Two qubits with XX coupling, and one mode with tilted coupling

With Pauli matrices X, Y, Z and an untruncated oscillator a, in units of a's quantum,
H = 0.5(Z₁ + Z₂) + 0.25X₁X₂ + a†a + (0.8X₂ + 0.4Z₂)(a + a†).
Bound the ground energy E from below, by sums of squares and by constraints on the ground state's moments.

Bounds are rounded outwards (lower ones down, upper ones up). Gaps and percentages come from the printed numbers, unless stated otherwise.

H is real. A Ritz state with up to 10 quanta gives E ≤ −1.6418714, which is S ≈ 0.611 below the uncoupled level at −1.031. Dropping the square A†A with A = 0.8X₂ + 0.4Z₂ + a leaves −0.8 + 0.5(Z₁ + Z₂) + 0.25X₁X₂, so E ≥ −1.8308, a gap of 0.31 S.

Any other squares A†A may be dropped too, if what remains acts on the qubits alone. Letting A combine a, a† and qubit operators of the same symmetry gives −1.6745, closing 83% of that gap. Further terms in A, the best pair first, with the runners-up in brackets:
X₂a and X₂a†: −1.6470, 97% closed (in their place, the pair with Z₁X₂a would reach about −1.6494 and that with Z₁Z₂a −1.6622).
iX₁Y₂a and iX₁Y₂a†: −1.6461, 98% closed (in their place, the pair with X₁Z₂a would reach about −1.6461 and that with iY₂a −1.6461).
iZ₁Y₂a and iZ₁Y₂a†: −1.6453, 98% closed (in their place, the pair with Z₁Z₂a would reach about −1.6453 and that with iY₂a −1.6454).

Pruned and rounded, such a certificate is H = R + Σ Qᵢⱼvᵢ†vⱼ, with Q positive semidefinite and given by its lower triangle:
v = (1, X₂, iY₂, Z₂, X₁Z₂, a, a†, X₂a, X₂a†),
Q = [0.496; 0.056, 0.267; −0.262, −0.116, 0.17; 0.131, 0.124, −0.107, 0.088; −0.047, −0.021, 0.03, −0.016, 0.01; −0.165, 0.236, 0, 0.09, 0.019, 0.453; 0.115, 0.052, −0.073, 0.039, −0.019, −0.046, 0.049; 0.398, 0, −0.199, 0.111, −0.018, −0.046, 0.046, 0.451; 0.114, 0.05, −0.072, 0.038, −0.018, −0.046, 0.046, 0.046, 0.047].
Expanding reproduces H's terms with oscillators, here up to adjoints:
X₂a: 0.398 + 0.114 + 0.236 + 0.052 = 0.8
Z₂a: 0.199 + 0.072 + 0.09 + 0.039 = 0.4
a†a: 0.453 + 0.049 + 0.451 + 0.047 = 1
a: −0.165 + 0.115 + 0.05 = 0
iY₂a: −0.073 + 0.111 − 0.038 = 0
iX₁Y₂a: −0.018 + 0.018 = 0
X₁Z₂a: 0.019 − 0.019 = 0
a²: −0.046 + 0.046 = 0
X₂a²: −0.046 + 0.046 = 0
X₂a†a: −2·0.046 + 2·0.046 = 0
What remains is R = −1.127 + 0.032X₁ + 0.5Z₁ + 0.01X₂ + 0.006Z₂ + 0.19X₁X₂ + 0.094X₁Z₂, whose lowest eigenvalue gives E ≥ −1.673. This short version closes 84% of the first gap.

Allowing every A that is linear in the oscillator is the same as minimizing ⟨H⟩ over moments of degree 2 with all ⟨A†A⟩ ≥ 0, and gives −1.6453. An eigenstate also has ⟨[H, O]⟩ = 0, which that optimum violates. Of the most violated cases, these four gain most, with shares from unrounded bounds:
[H, Z₁Z₂a] = −0.4Z₁ − 0.8iZ₁Y₂ − Z₁Z₂a − 1.6i(Z₁Y₂a² + Z₁Y₂a†a) has the mean −0.052. Imposed alone, it closes 19% of what is left.
[H, Z₂a] = −0.4 − 0.8iY₂ − Z₂a − 0.5iX₁Y₂a − 1.6i(Y₂a² + Y₂a†a) has the mean 0.049. Imposed alone, it closes 17% of what is left.
[H, X₁X₂a] = −0.8X₁ + 0.4iX₁Y₂ − X₁X₂a + i(X₁Y₂a + Y₁X₂a) + 0.8i(X₁Y₂a² + X₁Y₂a†a) has the mean −0.015. Imposed alone, it closes 4.3% of what is left.
[H, iY₁a†a] = 0.8i(Y₁X₂a − Y₁X₂a†) + 0.4i(Y₁Z₂a − Y₁Z₂a†) + X₁a†a − 0.5Z₁X₂a†a has the mean −0.021. Imposed alone, it closes 3.8% of what is left.
A ground state has ⟨O†[H, O]⟩ ≥ 0 as well, since O cannot lower its energy. One case limits the fourth moment:
O = a²: ⟨1.6X₂a†²a + 0.8Z₂a†²a + 2a†²a²⟩ ≤ 0.

In the table O runs over the products whose commutator fits the degree, and ⟨Oᵢ†[H, Oⱼ]⟩ is a positive matrix.
constraints | moments | lower bound | gap/S | time
degree 2: squares | 51 | −1.6453 | 0.0056 | 20 ms
and [H, O] | 51 | −1.64244 | 9.3e-4 | 20 ms
and O†[H, O] | 51 | −1.6418770 | 9.2e-6 | 70 ms
degree 4: squares alone | 125 | −1.6453 | 0.0056 | 80 ms
and O†[H, O] for O = a² | 125 | −1.64214 | 4.4e-4 | 50 ms
and [H, O] | 125 | −1.641948 | 1.3e-4 | 70 ms
and O†[H, O] | 125 | −1.6418725* | 1.8e-6 | 0.3 s
*Proved, but the solver was too inaccurate to tell whether these constraints give more.
Squares of degree 4 alone gain nothing, as their quartic terms cannot cancel. The solver's residuals are bounded with the ground state's ‖aᵏψ‖ ≤ 1.2ᵏ, which follows from taking those powers for O. Maximizing ⟨H⟩ under the last row's constraints gives E ≤ −1.6418701 with no trial state.

With ⟨H⟩ held below the Ritz bound, the sixth row encloses these moments of the equal mixture of ground states:
moment | first row's optimum (uncertified) | proved
⟨Z₁⟩ | −0.943 | [−0.9419, −0.9416]
⟨Z₂⟩ | −0.679 | [−0.6840, −0.6835]
⟨X₁X₂⟩ | −0.295 | [−0.2963, −0.2961]
⟨X₂a⟩ | −0.654 | [−0.6479, −0.6474]
⟨Z₂a⟩ | −0.495 | [−0.5020, −0.5011]
⟨a²⟩ | 0.722 | [0.7184, 0.7191]
⟨a†a⟩ | 0.683 | [0.681, 0.684]